Density-matrix bounds for silicon tetrafluoride (SiF₄) as the Si–F1 bond stretches, (8e, 8o)

The model geometry is Td, with these bond lengths in Å: each Si–F 1.57. From there Si–F1 is set to r = 1.57, 1.9, 2.3, 2.7, 3.1 and 3.9 Å, the pieces moving rigidly. At each point H is the Coulomb Hamiltonian of 8 electrons in the 8 natural orbitals of a ¹A′ CASSCF/6-31G solution, with 21 inner orbitals (14 a′, 7 a″) kept full. This finite model is defined by its integrals in double precision, and its lower bounds say nothing about the continuum.

Orbitals at 1.57 Å (Cs labels; main atomic weights; outer means beyond the valence shells):
1 (a′): σ(Si–F); F 2p 70%, Si 3s 26%
2 (a′): σ(Si–F1); F1 2p 63%, F3/F4 2p 15%
3 (a′): σ(Si–F2); F2 2p 57%, F3/F4 2p 28%
4 (a″): σ(Si–F3, Si–F4); F3/F4 2p 85%, Si 3p 10%
5 (a′): σ*(Si–F); Si 3s 58%, F 2p 21%, non-valence 14%
6 (a′), 7 (a′): partly outer
8 (a″): partly outer F3/F4 p

E(r) is H's lowest singlet eigenvalue, in millihartree (mEh) from −686.723 hartree. The correlation energy will mean its depth below the restricted Hartree–Fock solution of H that is reached from Φ, the closed-shell determinant of these orbitals with most weight in that state. How do the lower bounds hold up along this path, and do MP2 or coupled cluster fall below them?

Energy bounds are rounded outwards (lower ones down, upper ones up), and MP2, CCSD and CCSD(T) energies towards E. The bounds' gaps, and the percentages that follow, come from the printed numbers.

⟨H⟩ is linear in the one- and two-electron density matrices (the moments), so its minimum under conditions that every state obeys is a lower bound, here certified in interval arithmetic. The minimizing moments are called the optimum. With annihilators a, occupations n = a†a and their total N, ⟨B†B⟩ ≥ 0 for any linear combination B of monomials aa (D), a†a† (Q) or a†a (G). For aaa (T1) or a†aa (T2), the three-electron terms cancel in ⟨B†B + BB†⟩ ≥ 0. The moments are spin-invariant, and obey the sum rules ⟨X(N − 8)⟩ = ⟨XS_z⟩ = 0 for X = 1 or a†a.

Full CI gives the trial state Ψ (¹A′), which is numerically exact, so the gaps below are the lower bounds' own slack.
r | natural occupations | weight of Φ | correlation energy | E ≤
1.57 Å | 1.99 1.98 1.98 1.98 0.02 0.01 0.01 0.01 | 0.97 | 67.4 | −67.729
1.9 Å | 1.99 1.98 1.98 1.96 0.04 0.02 0.01 0.01 | 0.96 | 79.4 | −45.698
2.3 Å | 1.99 1.98 1.98 1.87 0.13 0.02 0.01 0.01 | 0.91 | 104 | 26.683
2.7 Å | 1.99 1.98 1.98 1.65 0.35 0.02 0.01 0.01 | 0.81 | 146 | 75.607
3.1 Å | 1.99 1.98 1.98 1.38 0.62 0.02 0.01 0.01 | 0.68 | 197 | 95.864
3.9 Å | 1.99 1.99 1.99 1.10 0.90 0.02 0.01 0.01 | 0.54 | 273 | 103.634

Lower bounds, with each gap as a share of the correlation energy:
r | DQ | DQG | DQG+T1 | DQG+T1+T2
1.57 Å | −113.3 (68%) | −69.043 (1.9%) | −67.928 (0.30%) | −67.734 (0.0074%)
1.9 Å | −92.4 (59%) | −47.684 (2.5%) | −46.025 (0.41%) | −45.708 (0.013%)
2.3 Å | −21.0 (46%) | 23.79 (2.8%) | 26.142 (0.52%) | 26.665 (0.017%)
2.7 Å | 27.3 (33%) | 72.33 (2.2%) | 74.910 (0.48%) | 75.585 (0.015%)
3.1 Å | 47.1 (25%) | 92.71 (1.6%) | 95.164 (0.36%) | 95.842 (0.011%)
3.9 Å | 53.4 (18%) | 100.71 (1.1%) | 103.015 (0.23%) | 103.611 (0.0084%)
mean seconds | 0.3 | 0.5 | 1 | 7.2

Next is the DQG optimum, uncertified. An eigenvalue is the least value of a condition's mean square over B with coefficients of norm 1 (– if above −10⁻⁵).
r | DQG gap | largest difference from Ψ's occupations | T1 eigenvalue | T2 eigenvalue | gap closed by T1
1.57 Å | 1.314 | 0.0011 | −0.0021 | −0.0054 | 85%
1.9 Å | 1.986 | 0.0015 | −0.0025 | −0.0059 | 84%
2.3 Å | 2.893 | 0.0029 | −0.0038 | −0.0069 | 81%
2.7 Å | 3.277 | 0.0029 | −0.0042 | −0.0065 | 79%
3.1 Å | 3.154 | 0.0025 | −0.0046 | −0.0067 | 78%
3.9 Å | 2.924 | 0.0023 | −0.0046 | −0.0064 | 79%

At 1.57 Å, Ψ has the leading weights |22220000⟩ 0.972, |12211001⟩ 0.0018, |12121100⟩ 0.0018 (digits are occupations of that point's natural orbitals, in order). The DQG optimum violates T1, for example on orbitals 1 [σ(Si–F)], 2 [σ(Si–F1)], 3 [σ(Si–F2)], 5 [σ*(Si–F)], 6, 7 [partly outer] and 8 [partly outer F3/F4 p]. Take B₁ = a₈↑a₆↑a₃↓, B₂ = a₈↑a₇↑a₂↓ and B₃ = a₈↑a₅↑a₁↓ (braces are anticommutators).
rounded mean of | Ψ | DQG
{B₁†, B₁} = n₃↓n₆↑n₈↑ + (1−n₃↓)(1−n₆↑)(1−n₈↑) = 1 − n₃↓ − n₆↑ − n₈↑ + n₃↓n₆↑ + n₃↓n₈↑ + n₆↑n₈↑ | 0.0041 | 0.0043
{B₂†, B₂} = n₂↓n₇↑n₈↑ + (1−n₂↓)(1−n₇↑)(1−n₈↑) | 0.0039 | 0.0042
{B₃†, B₃} = n₁↓n₅↑n₈↑ + (1−n₁↓)(1−n₅↑)(1−n₈↑) | 0.0022 | 0.0007
{B₁†, B₂} = [n₈↑ + (1−n₈↑)]a†₃↓a†₆↑a₇↑a₂↓ = a†₃↓a†₆↑a₇↑a₂↓ | 0.0005 | 0.0001
{B₁†, B₃} = [n₈↑ + (1−n₈↑)]a†₃↓a†₆↑a₅↑a₁↓ = a†₃↓a†₆↑a₅↑a₁↓ | −0.0019 | −0.0019
{B₂†, B₃} = [n₈↑ + (1−n₈↑)]a†₂↓a†₇↑a₅↑a₁↓ = a†₂↓a†₇↑a₅↑a₁↓ | 0.0019 | 0.0019
For B = B₁ − B₂ + 2B₃, the last column gives ⟨B†B + BB†⟩ = 0.0043 + 0.0042 + 4×0.0007 − 2×0.0001 − 4×0.0019 − 4×0.0019 = −0.0041, against 0.0006 in Ψ. Alone, this 3×3 block gives E ≥ −69.022, closing 1.6% of the gap.

That optimum also violates T2, for example on orbitals 5 [σ*(Si–F)], 7 [partly outer] and 8 [partly outer F3/F4 p]. Take B₁ = a†₇↓a₈↑a₅↑ and B₂ = a†₈↓a₇↑a₅↑.
rounded mean of | Ψ | DQG
{B₁†, B₁} = n₅↑(1−n₇↓)n₈↑ + (1−n₅↑)n₇↓(1−n₈↑) = n₇↓ − n₅↑n₇↓ + n₅↑n₈↑ − n₇↓n₈↑ | 0.0029 | 0.0001
{B₂†, B₂} = n₅↑n₇↑(1−n₈↓) + (1−n₅↑)(1−n₇↑)n₈↓ | 0.0029 | 0.0001
{B₁†, B₂} = −[n₅↑ + (1−n₅↑)]a†₈↑a†₈↓a₇↓a₇↑ = −a†₈↑a†₈↓a₇↓a₇↑ | −0.0003 | −0.0009
In the last column the cross term's size exceeds the Cauchy–Schwarz limit √(0.0001×0.0001) = 0.0001. For B = B₁ + B₂, ⟨B†B + BB†⟩ = 0.0001 + 0.0001 − 2×0.0009 = −0.0016, against 0.0052 in Ψ. Alone, this 2×2 block gives E ≥ −69.041, closing 0.2% of the gap.

At 2.7 Å, where the DQG gap is largest in mEh, Ψ has the leading weights |22220000⟩ 0.806, |22202000⟩ 0.172, |11220110⟩ 0.0020. The DQG optimum violates T2, for example on orbitals 4 [σ(Si–F1)], 5 [σ*(Si–F1)] and 6 [σ*(Si–F)]. Take B₁ = a†₆↓a₆↑a₄↑ and B₂ = a†₆↓a₅↑a₄↑.
rounded mean of | Ψ | DQG
{B₁†, B₁} = n₄↑n₆↑(1−n₆↓) + (1−n₄↑)(1−n₆↑)n₆↓ = n₆↓ + n₄↑n₆↑ − n₄↑n₆↓ − n₆↑n₆↓ | 0.0051 | 0.0032
{B₂†, B₂} = n₄↑n₅↑(1−n₆↓) + (1−n₄↑)(1−n₅↑)n₆↓ | 0.0014 | 0.0007
{B₁†, B₂} = [n₄↑(1−n₆↓) − (1−n₄↑)n₆↓]a†₆↑a₅↑ = (n₄↑ − n₆↓)a†₆↑a₅↑ | −0.0021 | −0.0030
In the last column the cross term's size exceeds the Cauchy–Schwarz limit √(0.0032×0.0007) = 0.0015. For B = B₁ + B₂, ⟨B†B + BB†⟩ = 0.0032 + 0.0007 − 2×0.0030 = −0.0021, against 0.0023 in Ψ. Alone, this 2×2 block gives E ≥ 72.40, closing 2.1% of the gap.

That optimum also violates T1, for example on orbitals 1 [σ(Si–F)], 4 [σ(Si–F1)], 5 [σ*(Si–F1)] and 6 [σ*(Si–F)]. Take B₁ = a₆↑a₄↑a₁↓ and B₂ = a₅↑a₄↑a₁↓.
rounded mean of | Ψ | DQG
{B₁†, B₁} = n₁↓n₄↑n₆↑ + (1−n₁↓)(1−n₄↑)(1−n₆↑) = 1 − n₁↓ − n₄↑ − n₆↑ + n₁↓n₄↑ + n₁↓n₆↑ + n₄↑n₆↑ | 0.0057 | 0.0045
{B₂†, B₂} = n₁↓n₄↑n₅↑ + (1−n₁↓)(1−n₄↑)(1−n₅↑) | 0.0017 | 0.0023
{B₁†, B₂} = [n₁↓n₄↑ − (1−n₁↓)(1−n₄↑)]a†₆↑a₅↑ = −(1 − n₁↓ − n₄↑)a†₆↑a₅↑ | −0.0027 | −0.0047
In the last column the cross term's size exceeds the Cauchy–Schwarz limit √(0.0045×0.0023) = 0.0032. For B = B₁ + B₂, ⟨B†B + BB†⟩ = 0.0045 + 0.0023 − 2×0.0047 = −0.0026, against 0.0020 in Ψ. Alone, this 2×2 block gives E ≥ 72.38, closing 1.5% of the gap.

At 3.9 Å, Ψ has the leading weights |22220000⟩ 0.539, |22202000⟩ 0.440, |11220110⟩ 0.0013. The DQG optimum violates T1, for example on orbitals 1 [σ(Si–F)], 6 [σ*(Si–F)] and 7 [partly outer]. For B = a₇↑a₆↑a₁↓, {B†, B} = n₁↓n₆↑n₇↑ + (1−n₁↓)(1−n₆↑)(1−n₇↑) = 1 − n₁↓ − n₆↑ − n₇↑ + n₁↓n₆↑ + n₁↓n₇↑ + n₆↑n₇↑ has the mean 0.0017 in Ψ, but −0.0006 in that optimum. Alone, this inequality gains next to nothing.

MP2, CCSD (iterated from the CISD amplitudes) and CCSD(T) are floating-point values for the same H, on the restricted Hartree–Fock solution that Φ relaxes to. A value below a lower bound is marked with the first rung that shows it. Unmarked values lie above E.
r | HOMO–LUMO gap (hartree) | MP2 | CCSD | CCSD(T)
1.57 Å | 1.33 | −48.2 | −67.638 | −67.709
1.9 Å | 0.98 | −21.1 | −45.531 | −45.663
2.3 Å | 0.63 | 63.3 | 27.13 | 26.764
2.7 Å | 0.42 | 134.2 | 76.77 | 75.685
3.1 Å | 0.30 | 175.8 | 97.9 | 95.56 < DQG+T1+T2
3.9 Å | 0.19 | 177.0 | 106.7 | 101.96 < DQG+T1
CCSD(T) is below this H's exact energy at 3.1 Å and 3.9 Å, at 3.9 Å by at least 103.611 − 101.96 = 1.651 mEh (0.60% of the correlation energy).

One point's lower bound and another's upper bound enclose E(3.9 Å) − E(1.57 Å), which the trial energies put at 171.363.
conditions | at least | at most | width over that
DQG | 100.71 − (−67.729) = 168.439 | 103.634 − (−69.043) = 172.677 | 2.5%
DQG+T1 | 103.015 − (−67.729) = 170.744 | 103.634 − (−67.928) = 171.562 | 0.48%
DQG+T1+T2 | 103.611 − (−67.729) = 171.34 | 103.634 − (−67.734) = 171.368 | 0.016%
DQG proves that 1.57 Å is the lowest of these points in this orbital space, whereas DQ cannot rule out 1.9 Å.